¹⁰⁶Sn in the d5/2–g7/2–s1/2–d3/2–h11/2 shell model with a Gaussian force

¹⁰⁶Sn is modelled as six neutrons outside an inert ¹⁰⁰Sn core, in the finite basis of the orbits 1d5/2, 0g7/2, 2s1/2, 1d3/2 and 0h11/2 at ε = 0, 0.2, 2.4, 2.6 and 3 MeV. They interact only through the force v exp(−r₁₂²/(0.6 b)²), for oscillator orbitals of length b, with v = −60 MeV in spin singlets and 12 MeV in triplets. Bound the ground-state energy E, the lowest of 61,760 levels.

Bounds are rounded outwards (lower ones down, upper ones up). Gaps come from the printed numbers, and each set of other percentages is rounded to sum to 100%, counting any unlisted rest.

Some diagonal elements of the interaction V, in MeV:
d5/2–d5/2, J = 0, 2, 4: −1.09, −0.27, −0.13
d5/2–g7/2, J = 1…6: 0.12, 0.02, 0.03, −0.10, 0.01, −0.39
d5/2–s1/2, J = 2, 3: −0.48, 0.07
g7/2–g7/2, J = 0, 2, 4, 6: −1.12, −0.31, −0.15, −0.07
g7/2–s1/2, J = 3, 4: 0.05, −0.19
s1/2–s1/2, J = 0: −1.07
Between J = 0 pairs in d5/2, g7/2, s1/2, d3/2, h11/2, V ≈ [−1.09, −0.56, −0.41, −0.97, −0.64; −0.56, −1.12, −0.26, −0.42, −1.32; −0.41, −0.26, −1.07, −0.33, −0.32; −0.97, −0.42, −0.33, −0.69, −0.56; −0.64, −1.32, −0.32, −0.56, −1.28].

Average over all determinants of (d5/2)⁶. Pair counts times means of the unrounded V are 15·(−0.239) for d5/2–d5/2. With Σε = 0, this centroid gives E ≤ −3.58.

H is the sum over 15 pairs of V + (ε₁ + ε₂)/5, whose lowest eigenvalues are at least −2.987 (J = 0⁺), −1.155 (J = 2⁺), −0.783 (J = 0⁺) and −0.641 (J = 4⁺). So E ≥ 15·(−2.987) ≥ −44.81. By Yang's bound one pair state holds at most 6·28/(2·32) = 21/8 pairs, so filling the multiplets gives E ≥ (21/8)·(−2.987) + (99/8)·(−1.155) ≥ −22.14.

Minimizing ⟨H⟩ over two-body density matrices that obey necessary conditions gives a lower bound. Coupled to good angular momentum, the matrix has 160 entries. D, Q and G require ⟨O†O⟩ ≥ 0 for O = aa, a†a† and a†a, and T1 and T2 require ⟨O†O + OO†⟩ ≥ 0 for a†a†a† and a†a†a, in blocks labelled by the rank and parity of O. Where a row's optimum clearly violates a block not yet imposed, one is named.
conditions | blocks, largest size | E ≥ | gap | violated eigenvalue | time
D | 17, 9 | −44.798 | 1536% | G(1⁺): −1.2 | 50 ms
DQ | 34, 9 | −44.798 | 1536% | G(1⁺): −1.2 | 0.1 s
DG | 37, 14 | −6.226 | 5.0% | T2(3/2⁺): −0.055 | 0.2 s
DQG | 54, 14 | −6.226 | 5.0% | T2(3/2⁺): −0.055 | 0.2 s
+T1 | 81, 37 | −6.226 | 5.0% | T2(3/2⁺): −0.055 | 1 s
+T2 | 112, 118 | −6.130 | 1.2% | – | 15 s
From above, Hartree–Fock (0.1 s) gives −3.586, seniority 0 (29 states, 20 ms) gives −6.083 and diagonalization in the better parity sector (31,124 states, 0.7 s) gives −6.099. So −6.130 ≤ E ≤ −6.099 MeV, with the lower bound from the +T2 row, whose own certificate isn't printed. Gaps to that upper bound are shares of 2.519 MeV, the trial state's gain below the centroid.

In the trial state, the DQG certificate's squares make up its gap of 0.127 MeV (D 70%, G 30%). Of its 20 G blocks, these matter most. Listed, from unrounded values, are the lowest eigenvalue at the DQ optimum, the MeV lost if the block is dropped, its squares' value in the trial state, and the main transitions in its leading square.
block | eigenvalue | loss | value | transitions
(1⁺) | −1.18 | 3.5 | 0.01 | 69% h11/2→h11/2, 13% d5/2→d5/2, 8% d3/2→d5/2
(3⁺) | −1.18 | 0.98 | 0.004 | 47% h11/2→h11/2, 22% d5/2→d5/2, 15% s1/2→d5/2
(5⁺) | −1.18 | 0.19 | 0.002 | 89% h11/2→h11/2, 6% d5/2→d5/2
(2⁻) | −0.65 | 0.070 | 0.002 | 93% h11/2→g7/2, 7% g7/2→h11/2
(3⁻) | −0.70 | 0.030 | 0.003 | 59% h11/2→d5/2, 36% h11/2→g7/2
(2⁺) | −1.08 | 0.021 | 0.01 | 33% d3/2→d5/2, 23% s1/2→d5/2, 14% d3/2→g7/2
(4⁻) | −0.70 | 0.015 | 0.001 | 38% h11/2→d3/2, 30% h11/2→g7/2, 19% d3/2→h11/2
(6⁻) | −0.70 | 0.0060 | 0.001 | 30% h11/2→s1/2, 25% h11/2→d5/2, 19% s1/2→h11/2

The orbits' occupations (uncertified), and the number of pairs in the fullest J = 0 state, with I the total spin:
optimum | d5/2 | g7/2 | s1/2 | d3/2 | h11/2 | pairs | ⟨I²⟩
DQ | 1.77 | 1.97 | 0.29 | 0.66 | 1.31 | 15.00 | −384.6
DQG | 3.00 | 2.48 | 0.07 | 0.18 | 0.27 | 2.22 | 0.0
+T1 | 3.00 | 2.48 | 0.07 | 0.18 | 0.27 | 2.22 | 0.0
+T2 | 3.00 | 2.50 | 0.06 | 0.17 | 0.26 | 2.21 | 0.2
Hartree–Fock | 6.00 | 0 | 0 | 0 | 0 | 1.00 | 0
seniority 0 | 2.97 | 2.51 | 0.06 | 0.18 | 0.27 | 2.24 | 0
diagonalization | 2.99 | 2.51 | 0.06 | 0.18 | 0.27 | 2.23 | 0.0

The lowest level of each of these spins, with the same H, has these two lower bounds and upper bound:
I | DQG | +T2 | E ≤
0 | −6.23 | −6.11 | −6.09
2 | −6.18 | −6.06 | −4.48
4 | −6.05 | −5.83 | −4.18
6 | −5.84 | −5.44 | −4.26
8 | −5.51 | −4.90 | −3.04
10 | −5.03 | −4.19 | −2.92
Above the I = 0 level, I = 2 lies at 0.03 to 1.63, I = 6 lies at 0.65 to 1.85 and I = 4 lies at 0.26 to 1.93 MeV, and I = 8 and 10 lie above it too.